A quantum dot with 13 nuclei, in a field

An electron spin 1/2 has H = 50 Sᶻ + Σ A S·I (model values, MHz) with 1 × ⁷⁵As (I = 3/2, A = 15), 6 × ⁷⁵As (I = 3/2, A = 2) and 6 × ⁷⁵As (I = 3/2, A = 1). Bound the lowest energy E at M = Sᶻ + Σ Iᶻ = −8, 0 and 6.

Bounds are rounded outwards (lower ones down, upper ones up), and the pieces' minima and the coefficients in Hψ/ψ are rounded down. Gains and percentages come from the printed bounds.

A star of bonds has no sign problem, so by Perron–Frobenius each group's total spin K is maximal in the lowest state, K = (3/2, 9, 9). Give each a piece A S·K + βSᶻ − μm, with m = Sᶻ + Kᶻ. These sum to H − μM if Σβ = 50 + 2μ, and then E ≥ μM + the sum of their minima. Their lower Breit–Rabi levels are −A/4 − μm − ½√(A²(K+½)² + 2Aβm + β²), or AK/2 ± β/2 − μm in the stretched states m = ±(K+½). With μ = 0, β = (46, 3, 1) gives E ≥ −36.902 − 11.363 − 5.453 = −53.718 at every M.

Barta's bound is E ≥ min Hψ/ψ for any ψ > 0, with the off-diagonal elements made negative. View a group as 2K qubits with n up, and take ψ = Π zⁿ. To the diagonal energy, flip-flops add −Σ|A|z(2K − n)/2 with the electron up, and −Σ|A|n/(2z) with it down.

M = −8. The basis state Sᶻ = −1/2, Kᶻ = (3/2, 0, −9) gives E ≤ −(50 + 15×3/2 − 1×9)/2 = −31.75. With μ = −0.9 the minima are:
  A = 15, β = 11, at m = 1: −3.75 + 0.9 − ½√(30² + 330 + 11²) ≥ −21.228
  A = 2, β = 24.2, at m = −5/2: −0.5 − 2.25 − ½√(19² − 242 + 24.2²) ≥ −16.023
  A = 1, β = 13, at m = −15/2: −0.25 − 6.75 − ½√(9.5² − 195 + 13²) ≥ −11.008
So E ≥ −21.228 − 16.023 − 11.008 + 7.2 = −41.059. With z = (1.7, 1.1, 0.36), Hψ/ψ is at least:
  electron up, Σn = 11: −61.04 + 20.25n₁ + 2.1n₂ + 0.68n₃, least at (0, 0, 11): −53.56
  electron down, Σn = 12: −0.25 − 11.912n₁ − 1.91n₂ − 1.889n₃, least at (3, 9, 0): −53.176
So E ≥ −53.56 by Barta. Diagonalizing 88 states certifies [−37.134, −37.133], with ⟨Kᶻ⟩ ≈ (1.21, −0.82, −8.00).

M = 0. The basis state Sᶻ = −1/2, Kᶻ = (3/2, 8, −9) gives E ≤ −(50 + 15×3/2 + 2×8 − 1×9)/2 = −39.75. With μ = −0.58 the minima are:
  A = 15, β = 17, at m = 1: −3.75 + 0.58 − ½√(30² + 510 + 17²) ≥ −23.780
  A = 2, β = 16.84, at m = 5/2: −0.5 + 1.45 − ½√(19² + 168.4 + 16.84²) ≥ −13.307
  A = 1, β = 15, at m = −9/2: −0.25 − 2.61 − ½√(9.5² − 135 + 15²) ≥ −9.573
So E ≥ −23.780 − 13.307 − 9.573 = −46.66. With z = (1.8, 1.8, 1), Hψ/ψ is at least:
  electron up, Σn = 19: −81.65 + 21n₁ + 2.8n₂ + n₃, least at (0, 1, 18): −60.85
  electron down, Σn = 20: −0.25 − 11.667n₁ − 1.556n₂ − n₃, least at (3, 17, 0): −61.703
So E ≥ −61.703 by Barta. Diagonalizing 144 states certifies [−42.914, −42.913], with ⟨Kᶻ⟩ ≈ (1.36, 5.77, −6.69).

M = 6. The basis state Sᶻ = −1/2, Kᶻ = (3/2, 9, −4) gives E ≤ −(50 + 15×3/2 + 2×9 − 1×4)/2 = −43.25. With μ = −0.44 the minima are:
  A = 15, β = 23, at m = 1: −3.75 + 0.44 − ½√(30² + 690 + 23²) ≥ −26.327
  A = 2, β = 12, at m = 9/2: −0.5 + 1.98 − ½√(19² + 216 + 12²) ≥ −11.946
  A = 1, β = 14.12, at m = −3/2: −0.25 − 0.66 − ½√(9.5² − 42.36 + 14.12²) ≥ −8.773
So E ≥ −26.327 − 11.946 − 8.773 − 2.64 = −49.686. With z = (2.1, 2.7, 6.5), Hψ/ψ is at least:
  electron up, Σn = 25: −154.1 + 23.25n₁ + 3.7n₂ + 3.75n₃, least at (0, 18, 7): −61.25
  electron down, Σn = 26: −0.25 − 11.072n₁ − 1.371n₂ − 0.577n₃, least at (3, 18, 5): −61.029
So E ≥ −61.25 by Barta. Diagonalizing 104 states certifies [−46.178, −46.177], with ⟨Kᶻ⟩ ≈ (1.40, 7.56, −2.51).

Each bound's distance from the upper end of E's enclosure, relative to that end's gain below the basis state. The last two bounds optimize a log ψ that is quadratic in the n's:
M | gain | pieces | Barta | quadratic, lower | quadratic, upper
−8 | 5.383 | 73% | 305% | −38.31 (22%) | −37.092 (0.76%)
0 | 3.163 | 118% | 594% | −43.96 (33%) | −42.879 (1.1%)
6 | 2.927 | 120% | 515% | −47.33 (39%) | −46.150 (0.92%)